Where Temple's bound loses for ¹A₁, ³B₂ and ¹B₂ in Li₂⁴⁺ beside a charge −1 (isosceles triangle with apex angle 90°, R = 1.25 bohr)

Two electrons move in the continuum around fixed point charges: Li(1) and Li(2) are each a distance R from X, at an angle of 90°, where R = 1.25. In atomic units Ĥ = h₁ + h₂ + 1/r₁₂, with h = −∇²/2 − 3/r_Li(1) + 1/r_X − 3/r_Li(2). Energies omit the Coulomb energy among the centres, −2·3/1.25 + 9/1.7678 ≈ 0.291. The point group is C2v, with Li(1) at (0, 0.88, −0.13), X at (0, 0, 0.76) and Li(2) at (0, −0.88, −0.13). In each of the sectors ¹A₁ (totally symmetric), ³B₂ (transforming like y) and ¹B₂, the levels are E₀ ≤ E₁ ≤ …, with each multiplet counted once. How is a trial function's residual spread over kinetic energy, and what does weighting it gain?

Bounds are rounded outwards (lower ones and ρ down, upper ones up), and gaps and percentages come from the printed numbers. Gaps, w and w·m are rounded up, and shares of ‖r‖² down.

Certified lower bounds on the levels of h include −5.551 (1a₁), −5.262 (1b₂), −2.216 (2a₁) and −1.662 (2b₂). Their sums bound the levels of Ĥ, as the repulsion is positive. Bazley's projection, 1/r₁₂ ≥ (Q r₁₂ Q)⁻¹ with Q spanned by the pairs of 37 orbitals, restores part of it:

sector | some low configurations without repulsion | Bazley's E₀ ≥ | Bazley's E₁ ≥
¹A₁ | (1a₁)² −11.102, (1b₂)² −10.524, 1a₁ 2a₁ −7.767 | −10.318 | −9.153
³B₂ | 1a₁ 1b₂ −10.813, 1b₂ 2a₁ −7.478, 1a₁ 2b₂ −7.213 | −10.243 | −6.887
¹B₂ | 1a₁ 1b₂ −10.813, 1b₂ 2a₁ −7.478, 1a₁ 2b₂ −7.213 | −9.236 | −6.872

For a normalized ψ of K symmetrized correlated Gaussians, λ = ⟨Ĥ⟩ is an upper bound and r = (Ĥ − λ)ψ is the residual. If λ < ρ ≤ E₁, then (Ĥ − E₀)(Ĥ − ρ) ≥ 0, which gives Temple's E₀ ≥ λ − ‖r‖²/(ρ − λ). Even with half its kinetic energy, h is certified to stay above −11.5. So with T the electrons' kinetic energy and any s > 0, Ĥ + c ≥ (T + s)/2 for c = 23 + s/2. Dividing the product by Ĥ + c discounts the residual's short wavelengths, and gives the weighted bound E₀ ≥ λ − μ(ρ + c)/(ρ − λ) for a certified μ ≥ 2⟨r|(T + s)⁻¹|r⟩. Both norms are rounded up far enough to cover the rounding of λ.

Both norms come from m(t) = ⟨r|exp(−tT)|r⟩, in which kinetic energies above about 1/t are damped: ‖r‖² = m(0), and μ must be at least 2∫exp(−st)m(t)dt over t > 0. That integrand is convex, so trapezoids overestimate it, and any μ ≥ Σ w·m will do. The weight w is exp(−st) times the lengths of the intervals beside t, with 2/s for the unbounded one. Each sector's first table has m for several bases, and that sum for the largest, all rounded up. Its second compares some smaller bases' gaps with their error, estimated by the height δ of their λ above the best one.

¹A₁ has ρ = −9.153, s = 5 and c = 25.5:

t | m, K = 16 | m, K = 64 | m, K = 256 | w | w·m
0 | 8.67 | 1.54 | 0.355 | 2.00×10⁻⁷ | 7.10×10⁻⁸
2×10⁻⁷ | not computed | not computed | 0.0393 | 1.00×10⁻⁶ | 3.93×10⁻⁸
1×10⁻⁶ | not computed | not computed | 0.00686 | 4.80×10⁻⁶ | 3.30×10⁻⁸
5×10⁻⁶ | not computed | 0.181 | 0.00187 | 1.90×10⁻⁵ | 3.56×10⁻⁸
2×10⁻⁵ | not computed | 0.0669 | 0.000759 | 9.50×10⁻⁵ | 7.22×10⁻⁸
0.0001 | 1.59 | 0.0199 | 0.000262 | 0.000480 | 1.26×10⁻⁷
0.0005 | 0.512 | 0.00645 | 9.77×10⁻⁵ | 0.00190 | 1.86×10⁻⁷
0.002 | 0.168 | 0.00195 | 4.43×10⁻⁵ | 0.00941 | 4.17×10⁻⁷
0.01 | 0.0415 | 0.000523 | 1.23×10⁻⁵ | 0.0457 | 5.63×10⁻⁷
0.05 | 0.00844 | 0.000105 | 1.61×10⁻⁶ | 0.148 | 2.39×10⁻⁷
0.2 | 0.00136 | 1.44×10⁻⁵ | 1.49×10⁻⁷ | 0.203 | 3.03×10⁻⁸

The sum is at most 1.82×10⁻⁶. With μ = 1.82×10⁻⁶ and λ = −10.3009911 the gap is 1.82×10⁻⁶·16.347/1.1479911 ≤ 0.0000260, against Temple's 0.355/1.1479911 ≤ 0.310. So E₀ ∈ [−10.3010171, −10.3009911].

K | λ | δ | ‖r‖² | μ | Temple gap/δ | weighted gap/δ
1 | −9.395 | 0.906 | 49.5 | 1.54 | 226 | 115
2 | −10.063 | 0.238 | 43.5 | 0.450 | 201 | 34
4 | −10.221 | 0.0800 | 29.5 | 0.130 | 345 | 25
8 | −10.282 | 0.0190 | 15.4 | 0.0380 | 718 | 29

³B₂ has ρ = −6.887, s = 5 and c = 25.5:

t | m, K = 8 | m, K = 32 | m, K = 128 | w | w·m
0 | 13.7 | 2.96 | 0.409 | 1.00×10⁻⁶ | 4.09×10⁻⁷
1×10⁻⁶ | not computed | not computed | 0.0160 | 5.00×10⁻⁶ | 8.00×10⁻⁸
5×10⁻⁶ | not computed | 0.809 | 0.00495 | 1.90×10⁻⁵ | 9.41×10⁻⁸
2×10⁻⁵ | not computed | 0.250 | 0.00201 | 9.50×10⁻⁵ | 1.91×10⁻⁷
0.0001 | 4.22 | 0.0648 | 0.000579 | 0.000480 | 2.78×10⁻⁷
0.0005 | 1.01 | 0.0193 | 0.000200 | 0.00190 | 3.80×10⁻⁷
0.002 | 0.283 | 0.00679 | 7.81×10⁻⁵ | 0.00941 | 7.35×10⁻⁷
0.01 | 0.0757 | 0.00159 | 2.04×10⁻⁵ | 0.0457 | 9.33×10⁻⁷
0.05 | 0.0236 | 0.000291 | 2.95×10⁻⁶ | 0.148 | 4.37×10⁻⁷
0.2 | 0.00450 | 4.25×10⁻⁵ | 2.97×10⁻⁷ | 0.203 | 6.03×10⁻⁸

The sum is at most 3.60×10⁻⁶. With μ = 3.60×10⁻⁶ and λ = −10.2322957 the gap is 3.60×10⁻⁶·18.613/3.3452957 ≤ 0.0000201, against Temple's 0.409/3.3452957 ≤ 0.123. So E₀ ∈ [−10.2323158, −10.2322957].

K | λ | δ | ‖r‖² | μ | Temple gap/δ | weighted gap/δ
2 | −10.035 | 0.197 | 43.8 | 0.425 | 71 | 13
4 | −10.183 | 0.0493 | 29.2 | 0.111 | 180 | 13
8 | −10.2248 | 0.00750 | 13.7 | 0.0160 | 547 | 12
16 | −10.2312 | 0.00110 | 6.22 | 0.00262 | 1691 | 13
32 | −10.23217 | 0.000126 | 2.96 | 0.000311 | 7023 | 14

¹B₂ has ρ = −6.872, s = 5 and c = 25.5:

t | m, K = 16 | m, K = 64 | m, K = 256 | w | w·m
0 | 7.92 | 1.33 | 0.333 | 1.00×10⁻⁶ | 3.33×10⁻⁷
1×10⁻⁶ | not computed | not computed | 0.00971 | 5.00×10⁻⁶ | 4.86×10⁻⁸
5×10⁻⁶ | not computed | 0.178 | 0.00270 | 1.90×10⁻⁵ | 5.13×10⁻⁸
2×10⁻⁵ | not computed | 0.0777 | 0.00108 | 9.50×10⁻⁵ | 1.03×10⁻⁷
0.0001 | 1.57 | 0.0272 | 0.000407 | 0.000480 | 1.96×10⁻⁷
0.0005 | 0.474 | 0.00814 | 0.000165 | 0.00190 | 3.14×10⁻⁷
0.002 | 0.178 | 0.00264 | 6.29×10⁻⁵ | 0.00941 | 5.92×10⁻⁷
0.01 | 0.0457 | 0.000719 | 1.55×10⁻⁵ | 0.0457 | 7.09×10⁻⁷
0.05 | 0.00763 | 0.000130 | 2.21×10⁻⁶ | 0.148 | 3.28×10⁻⁷
0.2 | 0.00120 | 1.42×10⁻⁵ | 2.50×10⁻⁷ | 0.203 | 5.08×10⁻⁸

The sum is at most 2.73×10⁻⁶. With μ = 2.73×10⁻⁶ and λ = −9.0853027 the gap is 2.73×10⁻⁶·18.628/2.2133027 ≤ 0.0000230, against Temple's 0.333/2.2133027 ≤ 0.151. So E₀ ∈ [−9.0853257, −9.0853027].

K | λ | δ | ‖r‖² | μ | Temple gap/δ | weighted gap/δ
1 | −8.313 | 0.772 | 40.9 | 1.34 | 37 | 22
2 | −8.886 | 0.199 | 36.1 | 0.397 | 90 | 18
4 | −9.025 | 0.0603 | 23.1 | 0.119 | 178 | 17
8 | −9.067 | 0.0183 | 13.2 | 0.0327 | 329 | 15
16 | −9.0819 | 0.00340 | 7.92 | 0.00760 | 1054 | 19

At most 2.72 m(t) of ‖r‖² can lie at kinetic energies T < 1/t, so the rest lies higher. That share is shown for the largest basis, using a lower bound on its ‖r‖². The table also gives the factors by which the error and the two norms fall as K grows, and the enclosure's width relative to the ionization energy (the ion's ground energy, from a separate trial function, less this level's upper bound: −5.548 + 10.300 = 4.752 for ¹A₁, −5.548 + 10.232 = 4.684 for ³B₂, −5.548 + 9.085 = 3.537 for ¹B₂).

sector | share of ‖r‖² | K | δ falls by | μ by | ‖r‖² by | width | seconds for the largest basis
¹A₁ | 1 − 2.72·0.00686/0.354 ≥ 94% at T > 1000000 | 2 → 8 | 13 | 12 | 2.8 | 0.00055% | 66
³B₂ | 1 − 2.72·0.0160/0.408 ≥ 89% at T > 1000000 | 8 → 32 | 60 | 51 | 4.6 | 0.00043% | 22
¹B₂ | 1 − 2.72·0.00971/0.332 ≥ 92% at T > 1000000 | 4 → 16 | 18 | 16 | 2.9 | 0.00065% | 60